Blume–Emery–Griffiths model on the stacked kagome lattice, with J₁, J₁′, J₂, K₁, h and D

The infinite stacked kagome lattice consists of the integer points (x, y, z) with x and y not both even, with metric R² = x² + xy + y² + z². Each site has a spin S = 0 or ±1, and H = Σ J SᵢSⱼ + Σ K Sᵢ²Sⱼ² + Σ D Sᵢ² − Σ h Sᵢ, counting each pair once, with couplings labelled by symmetry class.

class | R² | example | pairs per site
1 | 1 | (1,0,0) to (0,1,0), Δz = 0 | 2
1′ | 1 | (1,0,0) to (1,0,1), Δz = ±1 | 1
2 | 2 | (0,1,0) to (1,0,1) | 4

Bound the ground-state energy per site, E₀, for (J₁, J₁′, J₂, K₁, h, D) = (20, 6, −9, −8, 16, 47), (5, 5, 5, 4, 57, 18) and (5, −2, −2, −3, 1, 1).

With spatial averages M = ⟨S⟩, Q = ⟨S²⟩, C = ⟨SᵢSⱼ⟩ and X = ⟨Sᵢ²Sⱼ²⟩, the energy per site is E = 2J₁C₁ + J₁′C₁′ + 4J₂C₂ + 2K₁X₁ − hM + DQ. An inequality that holds in every state of a small cluster can be averaged over all the cluster's symmetry images. That makes it a linear constraint on these moments in any configuration, periodic or not. Below, a, b, c, … are the values on a cluster's sites, in order, and brackets give the classes of their pairs. Each step adds a constraint that the last optimum violates, and minimizes E again. The steps were picked from a wider search, with the final certificate known.

For (20, 6, −9, −8, 16, 47), E = −16M + 47Q + 40C₁ + 6C₁′ − 36C₂ − 16X₁. Term by term, E ≥ −114 at the moments (M, Q, C₁, C₁′, C₂, X₁) = (1, 0, −1, −1, 1, 1).
On the site a (1,0,0), the integer N = a has ⟨N⟩ = M and ⟨N²⟩ = Q, so N(N−1) ≥ 0 gives L₁ = −M + Q ≥ 0. It was −1 at the last optimum; now linear programming gives E ≥ −98 at (0, 0, −1, −1, 1, 1).
On (1,0,0), (1,0,1) [in class 1′], (a+b)(a+b−1) ≥ 0 gives L₂ = −M + Q + C₁′ ≥ 0. It was −1; now E ≥ −92 at (0, 0, −1, 0, 1, 1).
On the equilateral triangle a (1,0,0), b (0,1,0), c (1,1,0) [all pairs in class 1], (a+b+c)(a+b+c−1) ≥ 0 gives L₃ = −M + Q + 2C₁ ≥ 0. It was −2; now E ≥ −62 at (−1, 0, −1/2, −1, 1, 1).
On (1,0,0), (0,1,0), (1,1,1) [ab in class 1; ac, bc in 2], a² + b² + ab − ac − bc − a²b² ≥ 0 in all 3³ states, so L₄ = 2Q + C₁ − 2C₂ − X₁ ≥ 0. It was −7/2; now E ≥ −6 at (0, 1, −1/2, −1, 3/4, 0).
On (1,0,0), (0,1,0) [in class 1], −a² − b² + a²b² ≥ −1 in all 3² states, so L₅ = 1 − 2Q + X₁ ≥ 0. It was −1; now E ≥ −4 at (0, 1, −1/2, −1, 1/4, 1).
On the sites of L₃, 2a² + 2b² + 2c² + 3ab + 3ac + 3bc − a²b² − a²c² − b²c² ≥ 0 in all 3³ states, so L₆ = 2Q + 3C₁ − X₁ ≥ 0. It was −1/2; now E ≥ −11/3 at (1/3, 1, −1/3, −2/3, 1/3, 1).
On the sites of L₂, −a − b + ab ≥ −1 in all 3² states, so L₇ = 1 − 2M + C₁′ ≥ 0. It was −1/3; now E ≥ −7/2 at (1/6, 5/6, −1/3, −2/3, 1/3, 2/3).
The certificate is E + 7/2 = (11/2)L₂ + (19/2)L₃ + 18L₄ + 3L₅ + L₆ + (1/2)L₇, in which no term is negative. From above, a search of periodic cells suggests S = 0 at (1,1,1); S = −1 at (0,1,0), (1,0,1); otherwise S = +1, with periods (2,0,0), (0,2,0), (0,0,2) (6-site cell). Per cell SᵢSⱼ sums to −4 over 12, −4 over 6 and 8 over 24 pairs, which matches the optimum, so E₀ = −7/2.
Relative to the ordering energy (a uniformly random configuration’s energy minus this one’s), 218/9 + 7/2 = 499/18, the gap went 399%, 341%, 319%, 211%, 9.0%, 1.8%, 0.60%, 0, and dropping one constraint reopens it to 9.0% (L₂), 23% (L₃), 127% (L₄), 9.0% (L₅), 1.8% (L₆) or 0.60% (L₇). For general couplings the multipliers are (2J₁′ + 4K₁ − h + D)/2 on L₂, (4K₁ + h + D − 2J₁′)/2 on L₃, −2J₂ on L₄, (2J₁ + 2J₁′ − 4J₂ + 2K₁ − h − D)/3 on L₅, (2J₁ + 2J₁′ + 2J₂ − 4K₁ − h − D)/3 on L₆ and (h − 4K₁ − D)/2 on L₇. Varying D alone, the proof holds for 36 ≤ D ≤ 48. Below 36 the structure is beaten by S = −1 at (1,0,0), (1,1,1); otherwise S = +1, with periods (2,0,0), (0,2,0), (0,0,2) (6-site cell), with moments (1/3, 1, −1/3, −1/3, 1/3, 1). Above 48 it is beaten by S = −1 at (0,1,0), (1,1,1); S = +1 at (1,1,0), (0,1,1); otherwise S = 0, with periods (2,0,0), (0,2,0), (0,0,2) (6-site cell), with moments (0, 2/3, −1/3, −2/3, 1/3, 1/3).

For (5, 5, 5, 4, 57, 18), E = −57M + 18Q + 10C₁ + 5C₁′ + 20C₂ + 8X₁. With L₁ to L₇, E ≥ −46 at (1, 1, 0, 1, −1, 1).
On the sites of L₄, (a+b+c−1)(a+b+c−2) ≥ 0 gives L₈ = 2 − 9M + 3Q + 2C₁ + 4C₂ ≥ 0. It was −8; now E ≥ −29/2 at (1/2, 1/2, 0, 0, 1/4, 0).
On the sites of L₃, (a+b+c−1)(a+b+c−2) ≥ 0 gives L₉ = 2 − 9M + 3Q + 6C₁ ≥ 0. It was −1, but (1/2, 1/2, 1/6, 0, 1/6, 0) still reaches −29/2.
On the sites of L₅, −ab + a²b² ≥ 0 in all 3² states, so L₁₀ = −C₁ + X₁ ≥ 0. It was −1/6; now E ≥ −247/18 at (7/18, 1/2, 0, −1/9, 0, 0).
On a (1,0,0), b (0,1,0), c (1,1,0), d (1,0,1), e (0,1,1) [ab, ac, bc, de in 1; ad, be in 1′; ae, bd, cd, ce in 2], N = a+b+c+d+e has ⟨N⟩ = 5M and ⟨N²⟩ = 5Q + 8C₁ + 4C₁′ + 8C₂, so (N−2)(N−3) ≥ 0 gives L₁₁ = 6 − 25M + 5Q + 8C₁ + 4C₁′ + 8C₂ ≥ 0. It was −5/3; now E ≥ −49/4 at (1/4, 1/4, 0, 0, −1/8, 0).
On a (1,0,0), b (0,1,0), c (1,1,0), d (1,0,1), e (0,1,1), f (1,1,1) [ab, ac, bc, de, df, ef in 1; ad, be, cf in 1′; ae, af, bd, bf, cd, ce in 2], N = a+b+c+d+e+f has ⟨N⟩ = 6M and ⟨N²⟩ = 6Q + 12C₁ + 6C₁′ + 12C₂, so (N−2)(N−3) ≥ 0 gives L₁₂ = 1 − 5M + Q + 2C₁ + C₁′ + 2C₂ ≥ 0. It was −1/4; now E ≥ −23/2 at (1/2, 1/2, 1/6, 1/3, 1/6, 1/6).
The certificate is E + 23/2 = (15/4)L₁ + (5/2)L₈ + (1/2)L₉ + 8L₁₀ + (1/4)L₁₁ + 4L₁₂. Take S = +1 at (0,1,0), (1,1,0), (0,1,1); otherwise S = 0, with periods (2,0,0), (0,2,0), (0,0,2) (6-site cell). Per cell SᵢSⱼ sums to 2 over 12, 2 over 6 and 4 over 24 pairs, which matches the optimum, so E₀ = −23/2.
Relative to the ordering energy, 140/9 + 23/2 = 487/18, the gap went 128%, 11%, 11%, 8.2%, 2.8%, 0, and dropping one constraint reopens it to 2.3% (L₁), 18% (L₈), 1.8% (L₉), 11% (L₁₀), 0.62% (L₁₁) or 2.8% (L₁₂). As X₁ = 1/6 − (1/4)L₁ + (1/6)L₉ + L₁₀ − (1/4)L₁₁ + L₁₂, any configuration within ε of E₀ has 1/6 − ε ≤ X₁ ≤ 1/6 + (1/3)ε.

For (5, −2, −2, −3, 1, 1), E = −M + Q + 10C₁ − 2C₁′ − 8C₂ − 6X₁. With L₁ to L₁₂, E ≥ −40/3 at (1/3, 1, −1/3, 1, 1/3, 1).
On (1,0,0), (0,1,0), (1,0,1) [ab in 1; ac in 1′; bc in 2], (a+b−c)(a+b−c−1) ≥ 0 gives L₁₃ = −M + 3Q + 2C₁ − 2C₁′ − 2C₂ ≥ 0. It was −2/3; now E ≥ −38/3 at (1/3, 1, −1/3, 2/3, 1/3, 1).
On the sites of L₁₂, N = d+e+f−a−b−c has ⟨N⟩ = 0 and ⟨N²⟩ = 6Q + 12C₁ − 6C₁′ − 12C₂, so N(N−1) ≥ 0 gives L₁₄ = Q + 2C₁ − C₁′ − 2C₂ ≥ 0. It was −1; now E ≥ −32/3 at (1/3, 1, −1/3, −1/3, 1/3, 1).
The certificate is E + 32/3 = (3/2)L₄ + (7/6)L₆ + (1/2)L₇ + (5/2)L₁₄ + (41/6)(1 − Q) + (10/3)(1 − X₁). Take S = −1 at (1,0,0), (1,1,1); otherwise S = +1, with periods (2,0,0), (0,2,0), (0,0,2) (6-site cell). Per cell SᵢSⱼ sums to −4 over 12, −2 over 6 and 8 over 24 pairs, which matches the optimum, so E₀ = −32/3.
Relative to the ordering energy, −2 + 32/3 = 26/3, the gap went 31%, 23%, 0, and dropping one constraint reopens it to 12% (L₄), 15% (L₆) or 23% (L₁₄). Dropping just L₇ costs nothing. For general couplings the multipliers are (2J₁′ − 4J₂ − h)/2 on L₄, (4J₁ + 2J₁′ + 4J₂ − h)/6 on L₆, h/2 on L₇, (h − 2J₁′)/2 on L₁₄, (8J₁ + 10J₁′ − 16J₂ − 5h − 6D)/6 on (1 − Q) and (4J₂ + 2h − 2J₁ − 4J₁′ − 6K₁)/3 on (1 − X₁). Varying h alone, the proof holds for 0 ≤ h ≤ 4.

The searches whose results were kept took 0.4 s.